Free energy of a mixed-spin Heisenberg cluster of six sites

Quantum spins a, b, c, d, f of size 1/2 and e of size 5/2 have H = ΣJ S·S′ = a·e + b·e + c·e + d·e + e·f + 3 (a·f + b·d + c·d). With ħ and Boltzmann's constant 1, bound F = −T ln Z at T = 3.

Bounds are rounded outwards (lower ones down, upper ones up), and the gaps between them come from the printed numbers.

There are 2⁵ × 6 = 192 states. With X = S(S + 1) = 3/4 and 35/4, the means mₙ of Hⁿ over them are m₁ = 0, m₂ = ΣJ²XX′/3 = (5×(3/4)×(35/4) + 3×9×(3/4)²)/3 = 16 and, with three triangles, aef, bde and cde, m₃ = (2/3)ΣΠ(JX) − ΣJ³XX′/6 = (2/3)(3×945/64) − (627/8)/6 = 527/32. Exact integer traces give the next ones as 19837/32, 215155/128, 4245753/128, 72146487/512.

Adding angular momenta, e·(a + b + c + d + f) ≥ −35/4, 3 a·f ≥ −9/4 and 3 d·(b + c) ≥ −3, so H ≥ −14. Parallel spins give the ceiling 17/2.

Z/192 is the mean over the spectrum of φ(x) = exp(−(1/3)x), whose derivatives alternate in sign. A Gauss, Radau or Lobatto rule replaces the spectrum by a few weighted nodes with the same first K moments. It fixes none, one or both of those two ends as nodes, and the others are the roots of an orthogonal polynomial. By Hermite's remainder it overestimates Z if it has a node at −14, and otherwise underestimates it.
K = 2: Radau gives (4/53) φ(−14) + (49/53) φ(8/7) ≈ 8.026 + 0.632, so F ≥ −22.248.
   Radau gives (289/353) φ(−32/17) + (64/353) φ(17/2) ≈ 1.533 + 0.011, so F ≤ −17.075.
K = 3: Lobatto gives 0.025254 φ(−14) + 0.8337 φ(−1.014) + 0.14107 φ(17/2) ≈ 2.686 + 1.169 + 0.008, so F ≥ −19.827.
   Gauss, from the roots of 512x² − 527x − 8192, gives 0.56381 φ(−3.5183) + 0.4362 φ(4.548) ≈ 1.8216 + 0.0958, so F ≤ −17.725.
K = 4: Radau, from the roots of x² − 2.5909x − 14.215, gives 0.008184 φ(−14) + 0.6427 φ(−2.691) + 0.3491 φ(5.282) ≈ 0.8703 + 1.5761 + 0.0600, so F ≥ −18.530.
   Radau, from the roots of 778256x² + 2218840x − 6767585, gives 0.3669 φ(−4.701) + 0.5499 φ(1.850) + 0.08320 φ(17/2) ≈ 1.758 + 0.297 + 0.005, so F ≤ −17.940.
K = 5: Lobatto, from the roots of x² + 1.7655x − 9.7969, gives 0.0022045 φ(−14) + 0.42988 φ(−4.1348) + 0.4924 φ(2.369) + 0.07549 φ(17/2) ≈ 0.2344 + 1.7058 + 0.2235 + 0.0044, so F ≥ −18.095.
   Gauss, from the roots of x³ − 2.246x² − 36.43x + 19.47, gives 0.27338 φ(−5.308) + 0.56196 φ(0.5216) + 0.16466 φ(7.033) ≈ 1.604 + 0.472 + 0.016, so F ≤ −17.986.
K = 6: Radau, from the roots of x³ − 3.75122x² − 32.5328x + 40.8648, gives 0.0009004 φ(−14) + 0.33363 φ(−4.8000) + 0.5297 φ(1.150) + 0.1358 φ(7.401) ≈ 0.0958 + 1.6525 + 0.3610 + 0.0115, so F ≥ −18.028.
   Radau, from the roots of x³ + 3.79347x² − 19.2128x − 33.0495, gives 0.16684 φ(−6.0632) + 0.46244 φ(−1.4610) + 0.3070 φ(3.731) + 0.06376 φ(17/2) ≈ 1.2590 + 0.7526 + 0.0885 + 0.0038, so F ≤ −18.003.

Twenty traces took <0.01 s. Gaps are relative to −T ln 192 − F, which is 2.23 at the last row's midpoint.
K | F ≥ | F ≤ | gap
6 | −18.028 | −18.003 | 1.1%
7 | −18.0085 | −18.0057 | 0.13%
8 | −18.00674 | −18.00624 | 0.022%
9 | −18.006326 | −18.006282 | 0.0020%
10 | −18.0062978 | −18.0062914 | 0.00029%
11 | −18.00629221 | −18.00629184 | 1.7×10⁻⁵%
For the lower bound at K = 6, the bond-by-bond floor −31/2 gives −18.034, and the floor −7.51 from a certified diagonalization gives −18.010.

The susceptibility has χT = tr M²e^(−H/T)/Z, with M = ΣSᶻ. The same rules bound that trace, on the spectrum weighted by M², and it is divided by the opposite bound on Z. The mean of M² over all states is ΣX/3 = 25/6, that of M²H is (2/9)ΣJXX′ = 101/12, and higher powers of H give 1317/16, 80249/192, 126445/32, 20627879/768. With K = 12:
T | F ≥ | F ≤ | χT ≥ | χT ≤
12 | −63.735 | −63.734 | 3.523 | 3.524
6 | −32.781 | −32.780 | 3.002 | 3.003
3 | −18.007 | −18.006 | 2.286 | 2.287
3/2 | −11.499 | −11.498 | 1.621 | 1.622
3/4 | −9.03 | −8.96 | 1.17 | 1.40